Choosing moments to bound the energy of a six-site cluster with nine bonds in the attractive Hubbard model

The six sites have one orbital each, and the nine bonds are 1–2–3–4–5, 1–4, 1–5, 1–6, 2–6 and 3–6. The Hamiltonian is H = −Σ tᵢⱼhᵢⱼ + U Σ nᵢ↑nᵢ↓, where hᵢⱼ = Σσ (c†ᵢσ cⱼσ + h.c.) hops along a bond. The hopping tᵢⱼ is 0.5 on 1–4, and 1 on the other bonds, with U = −2.

E₀ is the lowest energy of this finite lattice model with five electrons. Which of 12 families of constraints raise a lower bound on it most cheaply?

Bounds are rounded outwards (lower ones down, upper ones up), and in the table of candidates, shares between 1.5% and 2% are rounded down. Unless stated otherwise, gaps and percentages come from the printed numbers.

The one-electron levels are −2.919, −1.058, −0.360, 1, 1.382 and 1.954, so five free electrons leave an open shell, with one in the orbital at −0.360, at a total of −8.31. With the interaction, the best determinant found gives E₀ ≤ −10.32351, and a Lanczos vector of spin 1/2 over 300 determinants gives E₀ ≤ −10.59700. Their difference, 0.27349, serves as the correlation energy.

A ground state chosen with total Sᶻ = ½ makes the matrix ⟨A†B⟩ positive semidefinite for A, B in any list of operators, and has ⟨A†(Σnᵢ − 5)⟩ = ⟨A†(Sᶻ − ½)⟩ = 0, so the least ⟨H⟩ under these conditions is a lower bound. The first list has 1, cᵢσ, nᵢ, nᵢ↑nᵢ↓, cᵢ↑cᵢ↓, the spins Sᵢ and their adjoints. Operators that lead to an impossible sector are set to annihilate the state. Averaging over the symmetry (2↔6) leaves 155 unknown moments, and the bound is −12.31359, which up to rounding is the free value plus U for two pairs. No state has the optimal moments found. They make site 2 empty, single and double with probabilities p₀ = 0.641, p₁ = 0.016 and p₂ = 0.343, for which Cauchy–Schwarz limits √(⟨h₁₂⟩² + ⟨h₂₃⟩² + ⟨h₂₆⟩²) to √(8p₁)(√p₀ + √p₂) = 0.50, yet they have √(0.752² + 0.909² + 1.405²) = 1.83.

At site 2 the equations of motion are
  [c₂↑, H] = −c₁↑ − c₃↑ − c₆↑ − 2n₂↓c₂↑,
  [n₂↓c₂↑, H] = −2n₂↓c₂↑ − (n₂↓c₁↑ − S⁻₂c₁↓ + c†₁↓c₂↑c₂↓) − (n₂↓c₃↑ − S⁻₂c₃↓ + c†₃↓c₂↑c₂↓) − (n₂↓c₆↑ − S⁻₂c₆↓ + c†₆↓c₂↑c₂↓).
They suggest some of these 12 candidates, each taken together with adjoints, spin-rotated images and i ↔ j:
- Hubbard operators: nᵢ↓cᵢ↑ on the 6 sites
- bond hops: c†ᵢσ cⱼσ′ on the 9 bonds
- bond pairs: cᵢσ cⱼσ′ on the 9 bonds
- spin-dressed electrons: Sᶻᵢcⱼ↑ + S⁻ᵢcⱼ↓ on the 9 bonds
- charge-dressed electrons: nᵢcⱼ↑ on the 9 bonds
- pair-dressed holes: c†ⱼ↓cᵢ↑cᵢ↓ on the 9 bonds
- electron triples: cᵢ↑cᵢ↓cⱼ↑ on the 9 bonds
- spin twists: Sᵢ×Sⱼ on the 9 bonds
- distant spin dressings: Sᶻᵢcₖ↑ + S⁻ᵢcₖ↓ on the 6 pairs i, k two bonds apart
- distant charge dressings: nᵢcₖ↑ on the 6 pairs i, k two bonds apart
- two-site density matrices: ρ ⪰ 0 on the 9 bonds
- three-site density matrices: ρ ⪰ 0 on the 13 connected triples

Each round tries every candidate left. The table gives the share of the remaining gap that it closes, and in brackets the moments that it adds. Of those that close at least 2% and a third of the round's largest share, the best per added moment is kept. A row ends when its family is kept. We stop after six rounds. Figures for sets whose bounds aren't printed use unrounded values.

candidate | round 1 | round 2 | round 3 | round 4 | round 5 | round 6
Hubbard operators | 84% (64)
bond hops | 84% (372) | 38% (346) | 25% (346) | 39% (282) | 29% (238) | 10% (214)
bond pairs | 0% (196) | 0% (170) | 5% (170) | 1% (144) | 2% (144) | 3% (108)
spin-dressed electrons | 61% (301) | 32% (337) | 34% (337) | 46% (486) | 44% (572) | 55% (721)
charge-dressed electrons | <0.1% (270) | 55% (294) | 44% (294)
pair-dressed holes | 0% (240) | 51% (302) | 43% (302) | 62% (418) | 61% (477)
electron triples | 0% (262) | 0% (234) | 0% (234) | 0% (182) | <0.1% (182) | 2% (60)
spin twists | 0% (68) | 0% (68) | 0% (68) | 0% (68) | 0% (68) | 0% (68)
distant spin dressings | 1.8% (153) | 31% (185) | 25% (185) | 26% (349) | 40% (373) | 39% (471)
distant charge dressings | 0% (142) | 32% (174) | 24% (174) | 38% (162)
two-site density matrices | 52% (40) | 26% (0)
three-site density matrices | 81% (1411) | 70% (1347) | 59% (1347) | 62% (1153) | 61% (1117) | 54% (935)

round | added | moments | largest block | seconds for the kept set | E₀ ≥ | gap/correlation energy
1 | Hubbard operators | 219 | 14 | 0.06 | −10.87781 | 103%
2 | two-site density matrices | 219 | 14 | 0.09 | −10.80353 | 76%
3 | charge-dressed electrons | 513 | 23 | 0.2 | −10.71206 | 42%
4 | distant charge dressings | 675 | 26 | 0.4 | −10.66828 | 26%
5 | pair-dressed holes | 1152 | 39 | 1.3 | −10.62515 | 10%
6 | distant spin dressings | 1623 | 47 | 3.0 | −10.61421 | 6.3%

The charge-dressed electrons work together with the Hubbard operators: they raise the bound by under 0.001 in round 1, but by 0.154 in round 2. Once the Hubbard operators are in, the gain from bond hops falls from 1.445 to 0.105. Leaving one family out of the final set multiplies its gap by 4.2 (Hubbard operators), 1.07 (two-site density matrices), 2.8 (charge-dressed electrons), 1.93 (distant charge dressings), 2.5 (pair-dressed holes) and 1.64 (distant spin dressings).

Here are some uncertified moments of the optima found, beside the symmetry-averaged trial state's.

moment | round 1 | round 2 | round 6 | trial state
⟨n₁⟩ | 0.796 | 0.816 | 0.746 | 0.738
⟨n₂⟩ | 0.687 | 0.658 | 0.678 | 0.680
⟨n₃⟩ | 0.886 | 0.934 | 0.874 | 0.865
⟨n₄⟩ | 0.957 | 0.911 | 0.951 | 0.957
⟨n₅⟩ | 0.986 | 1.023 | 1.072 | 1.080
⟨n₁↑n₁↓⟩ | 0.235 | 0.230 | 0.162 | 0.153
⟨n₂↑n₂↓⟩ | 0.192 | 0.168 | 0.160 | 0.158
⟨n₃↑n₃↓⟩ | 0.276 | 0.278 | 0.210 | 0.199
⟨n₄↑n₄↓⟩ | 0.307 | 0.274 | 0.275 | 0.273
⟨n₅↑n₅↓⟩ | 0.321 | 0.347 | 0.348 | 0.348
⟨h₁₂⟩ | 0.755 | 0.744 | 0.733 | 0.735
⟨h₁₄⟩ | 0.340 | 0.348 | 0.352 | 0.349
⟨h₁₅⟩ | 1.092 | 1.120 | 1.107 | 1.104
⟨h₂₃⟩ | 0.861 | 0.890 | 0.912 | 0.918
⟨h₂₆⟩ | 1.220 | 1.237 | 1.297 | 1.309

The mean occupations per one-electron orbital, each rounded on its own, are:

level | round 1 | round 2 | round 6 | trial state
−2.919 | 1.981 | 1.988 | 1.967 | 1.967
−1.058 | 1.766 | 1.776 | 1.915 | 1.936
−0.360 | 1.088 | 1.095 | 1.012 | 1.002
1.000 | 0.077 | 0.039 | 0.030 | 0.025
1.382 | 0.069 | 0.065 | 0.052 | 0.048
1.954 | 0.020 | 0.038 | 0.024 | 0.021

With the multipliers checked in interval arithmetic, the families kept give −10.61421 ≤ E₀ ≤ −10.59700. For other values of U, here is the bracket with the first list and Hubbard operators, and the share of it that one more family closes.

U | −8 | 1 | 2 | 4 | 8 | 16
E₀ ≤ | −20.183 | −7.409 | −6.666 | −5.596 | −4.477 | −3.657
E₀ ≥ | −21.343 | −7.476 | −6.873 | −6.066 | −5.194 | −4.479
bond hops | 8% | 33% | 27% | 21% | 19% | 18%
bond pairs | 0% | 0% | 0% | 0.1% | 4% | 6%
spin-dressed electrons | 16% | 68% | 70% | 70% | 68% | 68%
charge-dressed electrons | 36% | 59% | 46% | 31% | 26% | 31%
pair-dressed holes | 29% | 41% | 30% | 20% | 15% | 12%
electron triples | 0% | 0% | 0% | 0% | 0% | 2%
spin twists | 0% | 0% | 0% | 0% | 0% | 0%
distant spin dressings | 12% | 41% | 39% | 34% | 33% | 34%
distant charge dressings | 16% | 22% | 16% | 12% | 10% | 9%
two-site density matrices | 26% | 23% | 21% | 21% | 28% | 38%
three-site density matrices | 65% | 69% | 69% | 68% | 70% | 76%